Casimir bounds for Ni₄ as a butterfly

All 4 sites are Ni²⁺ (s = 1). H = Σ J Sᵢ·Sⱼ over 5 bonds (model values, cm⁻¹):
J = 20 on 1–4, 2–4
J = 12 on 1–2, 1–3, 2–3
Bound E₀, the lowest of its 81 energies, by splitting H into solvable pieces.

Bounds are rounded outwards (lower ones down, upper ones up). Gaps come from the printed bounds.

If H is a sum of pieces, E₀ is at least the sum of their lowest eigenvalues. S(A) sums the spins on the sites A, so S(A)² = Σ s(s+1) + 2Σ Sᵢ·Sⱼ. Two such spins of sizes a and b, coupled to c (written a ⊗ b → c), have S(A)·S(B) = [c(c+1) − a(a+1) − b(b+1)]/2. Images are under (1 2).

Minimizing each bond, E₀ ≥ −3×12×1×(1 + 1) − 2×20×1×(1 + 1) = −152. That would need S₁·S(2,3,4) = −3×2 = −6, below its minimum −4.

A star is a site with some of its neighbours. A linear program shares the couplings among stars:
  6 S₁·S(2,3,4) ≥ −6×1×(3 + 1) = −24; likewise S₂·S(1,3,4)
  6 S₁·S(3,4) ≥ −6×1×(2 + 1) = −18; likewise S₂·S(3,4)
  8 S₄·S(1,2) ≥ −8×1×(2 + 1) = −24
Pairs in several pieces get their full J: 2×6 = 12 on 1–2, 1–3; 8 + 2×6 = 20 on 1–4 (and pairs equivalent by symmetry). So E₀ ≥ −2×24 − 2×18 − 24 = −108. No weights do better: ⟨Sᵢ·Sⱼ⟩ = −1 on 1–2; −1.5 on 1–3, 1–4, 2–3, 2–4 obeys all such inequalities at this energy. But it makes S(1,2,3)² = 6 + 2×(−1 − 2×1.5) = −2, below its minimum 0.

Adding triangles:
  6 S(1,2,3)² ≥ 0
  20 S₄·S(1,2) ≥ −20×1×(2 + 1) = −60
Subtract the squares' s(s+1) terms, 18×2 = 36. So E₀ ≥ −60 − 36 = −96. Bicliques such as S(1,2)·S(3,4) gain nothing.

S(A)², S(B)² and S(A)·S(B) commute, so mixed pieces are solvable too, bonded or not:
  12 S₃·S(1,2) + S(1,2)² is least at 1 ⊗ 2 → 1: 12×(−3) + 6 = −30
  20 S₄·S(1,2) + 5 S(1,2)² is least at 1 ⊗ 2 → 1: 20×(−3) + 5×6 = −30
Pairs in several pieces get their full J: 10 + 2 = 12 on 1–2. Subtract the squares' s(s+1) terms, 12×2 = 24. So E₀ ≥ −30 − 30 − 24 = −84.

Any state's mean energy bounds E₀ from above. A collinear state with 3, 4 down frustrates 1–2 and gives −2×20 − 2×12 + 12 = −52. In a coupled state Sᵢ acts as gᵢS(A) (projection theorem), with g = 1 at first. Joining A to B adds the energy K times the product S(A)·S(B), where K = Σ J gᵢgⱼ over the bonds between them:
  Align S(1,2) to 2: g = 1/2, inner bonds 12×1 = 12.
  Align S(3,4) to 2: g = 1/2.
  S(1,2) with S(3,4), 2 ⊗ 2 → 0: product (0 − 6 − 6)/2 = −6, K = 2×12×(1/2)×(1/2) + 2×20×(1/2)×(1/2) = 16, energy −96.
So E₀ ≤ 12 − 96 = −84, with S = 0.

method | certified E₀ | relative gap to −84.000
5 bonds | ≥ −152.000 | 81%
+ 10 stars | ≥ −108.000 | 29%
+ 2 triangles | ≥ −96.000 | 14%
+ 1 biclique | ≥ −96.000 | 14%
2 pieces as above | ≥ −84.000 | 0
SDP, ⟨O†O⟩ ≥ 0 for O linear in the spins (4 moments, <0.1 s) | ≥ −104.001 | 24%
SDP, O quadratic (17 moments, <0.1 s) | ≥ −84.0001 | <0.001%
collinear | ≤ −52.000 | 38%
coupled | ≤ −84.000 | 0

The bounds meet: E₀ = −84 cm⁻¹ exactly, and the coupled state minimizes every piece of the last split at once.